Four pairs in 8 levels of a Dirac cone, with two bands

A grain has 8 twofold levels at ε₁, …, ε₈ = 0, 0.5, 1.2, 2.2, 4.8, 5.8, 6.5, 7. With b_i† creating a pair in level i and n_i = b_i†b_i = 0 or 1, H = Σ 2ε_i n_i − Σ G_ij b_i†b_j, where G_ij = 0.5 among odd levels, 0.25 among even ones and −0.3 between the two. Bound the lowest energy E of 8 electrons that are all paired (70 states).

Bounds are rounded outwards (lower ones down, upper ones up). Gaps come from the printed numbers.

The best single filling of four levels gives E ≤ 7.8 − 1.5 = 6.3. Second-order perturbation theory lowers that by 0.5²/7.2 + 0.5²/9.6 + 0.5²/10.6 + 0.5²/13 + … (16 terms) ≈ 0.208, to 6.092, which the bounds below show to be over E. ⟨H⟩ is linear in the positive matrix P_ij = ⟨b_i†b_j⟩ of trace 4, and a single pair's energies are ≥ −0.85, 0.76, 1.98, 4.18, …, so E ≥ 4·(−0.85) = −3.40. Yang's cap of 4·5/8 = 5/2 on P's eigenvalues gives E ≥ (5/2)·(−0.85) + (3/2)·0.76 ≥ −0.99.

Projected BCS gives E ≤ 6.0402 and diagonalization gives E ≤ 6.0376, a gain of 0.2624 on the single filling, and gaps are shares of that. Minimizing ⟨H⟩ under more and more conditions that every state obeys (⪰ 0 marks a Gram matrix) gives lower bounds:
(1) P ⪰ 0, ⟨n_i⟩ ≤ 1 and Σ⟨n_i⟩ = 4 (36 moments, 20 ms): E ≥ 1.3198, gap 1798%. This optimum has |P(1,2)| = 1.00, above √((1 − ⟨n₁⟩)(1 − ⟨n₂⟩)) = √((1 − 1.00)(1 − 1.00)), which (2) forbids.
(2) Holes, ⟨b_i b_j†⟩ ⪰ 0 (36 moments, 30 ms): E ≥ 6.0332, gap 1.7%.
(3) Positive density matrices for all 28 sets of two levels (64 moments, 80 ms): E ≥ 6.0332, no gain to these digits.
(4) ⟨n_i n_j⟩ ⪰ 0 and Σ_j ⟨n_i n_j⟩ = 4⟨n_i⟩ (64 moments, 90 ms): E ≥ 6.0344, gap 1.2%.
(5) The 16 matrices ⟨m b_i†b_j + (1 − m) b_j b_i†⟩ ⪰ 0, with m = n_k or 1 − n_k and i, j ≠ k (64 moments, 0.1 s): E ≥ 6.0344, no gain to these digits.
(6) Both halves of (5) separately, with Σ_(k≠i,j) ⟨n_k b_i†b_j⟩ = 3 P_ij for i ≠ j (232 moments, 0.1 s): E ≥ 6.0353, gap 0.88%.
At (5), dropping (2) gives 6.0286, (3) gives 6.0332 and (4) gives 6.0332.

Some of the moments at some of these optima (uncertified), beside the trial states':
optimum | (1) | (2) | (4) | (6) | projected BCS | diagonalization
⟨n₁⟩ | 1.00 | 0.99 | 0.99 | 0.99 | 0.99 | 0.99
⟨n₂⟩ | 1.00 | 1.00 | 1.00 | 1.00 | 1.00 | 1.00
⟨n₃⟩ | 1.00 | 0.99 | 0.99 | 0.99 | 0.99 | 0.99
⟨n₄⟩ | 0.85 | 0.99 | 0.99 | 0.99 | 0.99 | 0.99
⟨n₅⟩ | 0.08 | 0.02 | 0.02 | 0.02 | 0.02 | 0.02
⟨n₆⟩ | 0.02 | 0.01 | 0.01 | 0.01 | 0.01 | 0.01
⟨n₇⟩ | 0.04 | 0.01 | 0.01 | 0.01 | 0.01 | 0.01
⟨n₈⟩ | 0.01 | 0.004 | 0.004 | 0.004 | 0.003 | 0.003
P(4,1) | −0.92 | −0.01 | −0.01 | −0.01 | −0.01 | −0.01
P(4,3) | −0.92 | −0.01 | −0.01 | −0.01 | −0.01 | −0.01
P(4,5) | −0.26 | −0.08 | −0.08 | −0.08 | −0.08 | −0.08
P(4,6) | 0.14 | 0.05 | 0.05 | 0.05 | 0.04 | 0.05
P(4,8) | 0.11 | 0.04 | 0.04 | 0.03 | 0.03 | 0.03
P's top eigenvalue | 4.00 | 1.06 | 1.06 | 1.06 | 1.05 | 1.05

So E is 6.0353 to 6.0376, with the lower bound from step (6), whose own certificate isn't printed. Other sectors are bounded by separate runs of step (6) and of the trial states. With levels 4 and 5 blocked by single electrons (energy 2.2 + 4.8) and three pairs in the rest, the total is 9.0465 to 9.0468. Breaking that pair changes the energy by 3.0089 to 3.0115, against 2.6 without interaction. With levels 3 and 5 blocked by single electrons (energy 1.2 + 4.8) and three pairs in the rest, the total is 10.3135 to 10.3138. Breaking that pair changes the energy by 4.2759 to 4.2785, against 3.6 without interaction.